Is there a complete gap above band 2 of a hexagonal lattice with plane group p31m?

An atom in the infinite continuum has H = −∇² + V with

V = 0.8 [cos x + cos y + cos(x − y)] − 0.5 [cos(2x − y) + cos(x − 2y) + cos(x + y)] + 0.5 [sin(2x − y) − sin(x − 2y) − sin(x + y)] − 0.6 [cos 2x + cos 2y + cos(2x − 2y)].

The coordinates are the phases bᵢ·r of the cell's reciprocal basis, so ∇² = ∂x² + ∂x∂y + ∂y², with energies in units of ħ²b₁²/2m. Reciprocal vectors G = (h, j) have integer entries, and |G|² = h² + hj + j². Bound Δ = min E₃(k) − max E₂(k), over the whole Brillouin zone of the primitive cell.

Bounds are rounded outwards (lower ones down, upper ones up), and squared distances are rounded up. Percentages and bounds on Δ come from the printed numbers, unless marked “before rounding” or “by slope”.

Term by term V ≥ −(0.8×3 + 0.5×3 + 0.5×3 + 0.6×3) = −7.2, and subdividing the cell proves V ≥ v = −2.37. Treated as separate oscillators (uncertified), the wells give Δ ≈ 0.54.

well at (in units of π) | per primitive cell | V | curvatures κ | quanta √(2κ) | lowest level
(0, 0.92) | 3 | −2.36 | 1.43, 5.80 | 1.69, 3.41 | 0.19
(2/3, 4/3) | 2 | −1.80 | 1.05, 1.05 | 1.45, 1.45 | −0.35
(0, 0) | 1 | −0.90 | 4.65, 4.65 | 3.05, 3.05 | 2.15

Symmetry and time reversal leave 1/12 of the zone, a triangle with corners Γ = (0, 0), M = (1/2, 0) and K = (1/3, 1/3), where |k|² ≤ 1/3. Plane waves up to a cutoff give upper bounds. On the rest H(k) ≥ d(G) = (|G| − |k|max)² − 2.37. If every d exceeds 0.1, subtracting Σ V|G⟩⟨G|V/(d − 0.1) over them (Schur) gives a lower matrix, whose levels below 0.1 are lower bounds at every k. Where a coarse search puts the edges, the two matrices give:

G² up to | waves | least d | E₂ at Γ | E₃ at K
3 | 13 | (√4 − 0.577)² − 2.37 ≈ −0.3 | ≤ 0.001, no lower bound | ≤ 0.122, no lower bound
4 | 19 | (√7 − 0.577)² − 2.37 ≈ 1.9 | [−0.262, −0.169] | [−0.278, 0.043]
13 | 55 | (√16 − 0.577)² − 2.37 ≈ 9.3 | [−0.19821, −0.19781] | [−0.0649, −0.0628]
27 | 97 | (√28 − 0.577)² − 2.37 ≈ 19.9 | [−0.198043, −0.198040] | [−0.064307, −0.064281]

With 97 waves, the symmetry points and corners show that Δ ≤ −0.064 + 0.199 = 0.135:

k | levels for V = 0 | lower bands, roughly | E₂ | E₃
Γ | 0, 1 (×6) | −0.85 | [−0.199, −0.198] | [−0.045, −0.044]
M | 1/4 (×2), 3/4 (×2) | −0.73 | [−0.578, −0.577] | [−0.056, −0.055]
K | 1/3 (×3) | −0.66 | [−0.664, −0.663] | [−0.065, −0.064]

In between, use that H(k) − |k|² is affine in k. Cut the domain into six cells and freeze the two lowest states of each centre. Their top Ritz value is at least E₂ and convex in k, so the corners prove E₂ ≤ −0.171:

corners | top Ritz value there
Γ, (1/8, 0), (1/24, 1/24) | −0.171, −0.281, −0.235
(1/24, 1/24), (1/8, 0), (1/12, 1/12) | −0.235, −0.284, −0.309
(1/12, 1/12), (1/4, 0), (1/6, 1/6) | −0.306, −0.400, −0.448
(1/8, 0), (1/4, 0), (1/12, 1/12) | −0.290, −0.413, −0.299
(1/6, 1/6), M, K | −0.443, −0.531, −0.627
(1/4, 0), M, (1/6, 1/6) | −0.414, −0.569, −0.425

For E₃, cut the domain afresh, and in each cell add to the lower matrix a large multiple of the projector on the centre's two lowest states. That has rank two, so the least eigenvalue μ is still at most E₃. For any point c, μ − |k − c|² is concave in k, so its least value at the corners bounds the whole cell. With rounded entries this gives E₃ ≥ −0.095:

corners | μ there | c | squared distance to c | least difference
Γ, (1/4, 0), (1/12, 1/12) | −0.092, −0.055, −0.056 | (0.05, 0) | 0.003, 0.040, 0.011 | −0.095
(1/12, 1/12), (1/4, 0), (1/6, 1/6) | −0.051, −0.067, −0.060 | (0.22, 0.06) | 0.017, 0.003, 0.009 | −0.070
(1/6, 1/6), (1/3, 1/12), K | −0.058, −0.070, −0.083 | (0.3, 0.25) | 0.036, 0.024, 0.011 | −0.094
(1/4, 0), M, (1/6, 1/6) | −0.055, −0.062, −0.080 | (0.3, 0.1) | 0.018, 0.030, 0.014 | −0.094
(1/3, 1/12), (5/12, 1/6), K | −0.068, −0.062, −0.080 | (0.33, 0.23) | 0.022, 0.007, 0.012 | −0.092
(1/3, 1/12), M, (5/12, 1/6) | −0.056, −0.065, −0.069 | (0.45, 0.1) | 0.016, 0.008, 0.004 | −0.073

Conversely, E₂ ≥ −0.198043 at Γ and E₃ ≤ −0.064281 at K, so Δ ≤ 0.133762. The slack is the distance to that, as a share of its size. Now bisect the worst cell repeatedly, each half keeping its parent's bound if that is better. Here the corner values and distances aren't rounded. For comparison, the last column uses only that √(E + 2.37) has slope at most 1 in k, with at least as many cells.

cells | max E₂ ≤ | min E₃ ≥ | Δ ≥ | slack | time | Δ ≥, by slope
1 + 1 | −0.095 | −0.194 | −0.099 | 174% | 18 ms | −1.550
6 + 6 | −0.171 | −0.094 | 0.077 | 42% | 0.1 s | −0.544
24 + 24 | −0.1980 | −0.0699 | 0.1281 | 4.2% | 0.5 s | −0.140
24 + 100 | −0.198040 | −0.064310 | 0.133730 | 0.024% | 1.7 s | 0.012

So 0.133730 ≤ Δ ≤ 0.133762, and the gap is complete. Before rounding, the cutoff's uncertainty in the two levels behind the upper bound makes up 91% of this interval. Discarding the cells whose bounds rule them out puts the maximum within 0.0012 of Γ and the minimum within 0.14 of K, up to symmetry, so the gap is indirect. The oscillator estimate is about 4.0 times the gap.

The same proof at other depths gives:

V scaled by | max E₂ | min E₃ | Δ
0.25 | [0.733, 0.734] | [0.476, 0.477] | [−0.258, −0.256]
0.5 | [0.440, 0.441] | [0.443, 0.444] | [0.002, 0.004]
0.75 | [0.128, 0.129] | [0.232, 0.233] | [0.103, 0.105]
1 | [−0.198043, −0.198040] | [−0.064310, −0.064281] | [0.133730, 0.133762]

The gap opens between 0.25 and 0.5 times this depth.